SU(2) electrons at fillings 1/3, 3/5 and 3/2 of graphene's N = 1 Landau level, with Rytova–Keldysh screening

Electrons with two degenerate flavours on the infinite plane are confined to graphene's N = 1 Landau level, with ν particles per flux quantum. Lengths are in magnetic lengths ℓ, and energies in e²/ℓ. The sheet is polarizable, with screening length 0.3. The pair potential is v(r) = ∫₀^∞ exp(−z) dz/√(r² + 0.09z²), with transform v̂(k) = 2π/(k(1 + 0.3k)). The level's form factor is F = 1 − (1/4)x, with x = k². We bound ε, the least interaction energy per particle less the uniform mean field, over all flavour states, in this projected model.

Bounds are rounded outwards: lower ones and their terms down, and upper ones (the trial states' energies) up. Gaps and percentages come from the printed numbers.

The guiding centres Rⱼ have a structure factor s = ⟨|Σⱼ exp(ik·Rⱼ)|²⟩/N ≥ 0, averaged over angles and without the mean density's peak. Write x = k² and [f] = ∫s f exp(−x/2) dx. A particle has on average aₘ = 2ν − 2(−1)ᵐ + [Lₘ] ≥ 0 partners of relative angular momentum m, with Laguerre's Lₘ(x). Swapping a pair's flavours gives −(−1)ᵐ, so the SU(2) generators' structure factor, also nonnegative, has moments [Lₘ]′ = 3 − (3/2)aₘ for even m and −3 + (1/2)aₘ for odd m. Pairs of holes can't be negative in number either, so aₘ ≥ 12 − 12/ν for odd m and 4 − 4/ν for even m. With U = (1 − (1/4)x)² v̂/(4π), ε = ε₀ + [U]/2, where ε₀ = −½∫U exp(−x/2) dx = −0.37257, rounded down. Since s ≥ 0, any W ≤ U has [W] ≤ [U], and any Y ≥ 0 has [Y] ≥ 0. A certificate is a W whose moment the constraints bound from below. Interval arithmetic proves each inequality for all x > 0.

ν = 1/3.
W = 0.15445L₀ + 0.0678L₁ + 0.0276L₂ + 0.0048L₃ = 0.25465 − 0.1374x + 0.042x²/2 − 0.0048x³/6 ≤ U
Y = 0.0001L₀ ≥ 0

x | 0.5 | 1 | 2.5 | 4 | 7 | 9.5 | 15
U | 0.4466 | 0.2163 | 0.0302 | 0 | 0.0593 | 0.1594 | 0.4516
W | 0.1911 | 0.1375 | 0.0299 | −0.0102 | 0.0475 | 0.1587 | 0.2187
Y | 0.0001 | 0.0001 | 0.0001 | 0.0001 | 0.0001 | 0.0001 | 0.0001

So [W] − [Y]′ = 0.2186 − 0.5093ν + 0.1546a₀ + 0.0678a₁ + 0.0276a₂ + 0.0048a₃, and ε ≥ −0.37257 + 0.02441 = −0.34816.

ν = 3/5. No short certificate was found that gains much.

ν = 3/2. No short certificate was found that gains much.

Upper bounds come from Hartree–Fock states with full flavours and one partly filled. Uniform occupation f of a flavour gives its particles fε₀.

State | ν = 1/3 | ν = 3/5 | ν = 3/2
uniform occupation | −0.1241 | −0.2235 | −0.3104
stripes | −0.2813 (period 4.4) | −0.3206 (period 4.3) | −0.3515 (period 4.2)
triangular Wigner crystal | −0.3089 | −0.3338 (of holes) | −0.3547
triangular crystal of 2-particle bubbles | −0.2747 | −0.3210 (of holes) | −0.3528
triangular crystal of 3-particle bubbles | −0.2321 | −0.3016 (of holes) | −0.3481

Optimized lower bounds follow, first from the pair constraints up to a given m, and last with one group of them left out.

Constraints | ν = 1/3 | ν = 3/5 | ν = 3/2 | Time
s ≥ 0 alone | −0.3726 | −0.3726 | −0.3726 | –
m ≤ 1 | −0.3647 | −0.3726 | −0.3726 | 0.05 s
m ≤ 3 | −0.3479 | −0.3726 | −0.3726 | 0.05 s
m ≤ 5 | −0.3479 | −0.3726 | −0.3726 | 0.07 s
m ≤ 7 | −0.3479 | −0.3726 | −0.3726 | 0.1 s
m ≤ 11 | −0.3475 | −0.3725 | −0.3723 | 0.1 s
m ≤ 15 | −0.3475 | −0.3725 | −0.3723 | 0.3 s
m ≤ 19 | −0.3474 | −0.3725 | −0.3723 | 0.3 s
m ≤ 19 without aₘ ≥ 0 | −0.3726 | −0.3726 | −0.3723 | –
m ≤ 19 without the flavour channel | −0.3474 | −0.3725 | −0.3723 | –
m ≤ 19 without hole pairs | – | – | −0.3726 | –

With gaps relative to the best trial energy:
At ν = 1/3, −0.3474 ≤ ε ≤ −0.3089 (12%); at maximal polarization, the pair constraints of the one partly filled flavour give ε ≥ −0.3460.
At ν = 3/5, −0.3725 ≤ ε ≤ −0.3338 (12%); at maximal polarization, the pair constraints of the one partly filled flavour give ε ≥ −0.3633.
At ν = 3/2, −0.3723 ≤ ε ≤ −0.3547 (5.0%); at maximal polarization, the pair constraints of the one partly filled flavour give ε ≥ −0.3717.

The first amplitudes at the relaxations' optima are uncertified, and 0 means under 0.0005. They're left out for ν = 3/5 and ν = 3/2.

m | 0 | 1 | 2 | 3 | 4 | 5 | 6 | 7
pseudopotential Vₘ | 0.628 | 0.456 | 0.358 | 0.289 | 0.250 | 0.223 | 0.204 | 0.189
ν = 1/3: aₘ with pair constraints | 0 | 0 | 0 | 0 | 0.49 | 5.36 | 0.12 | 0
in the best trial state | 0 | 0.28 | 0 | 1.40 | 0 | 2.08 | 0 | 1.52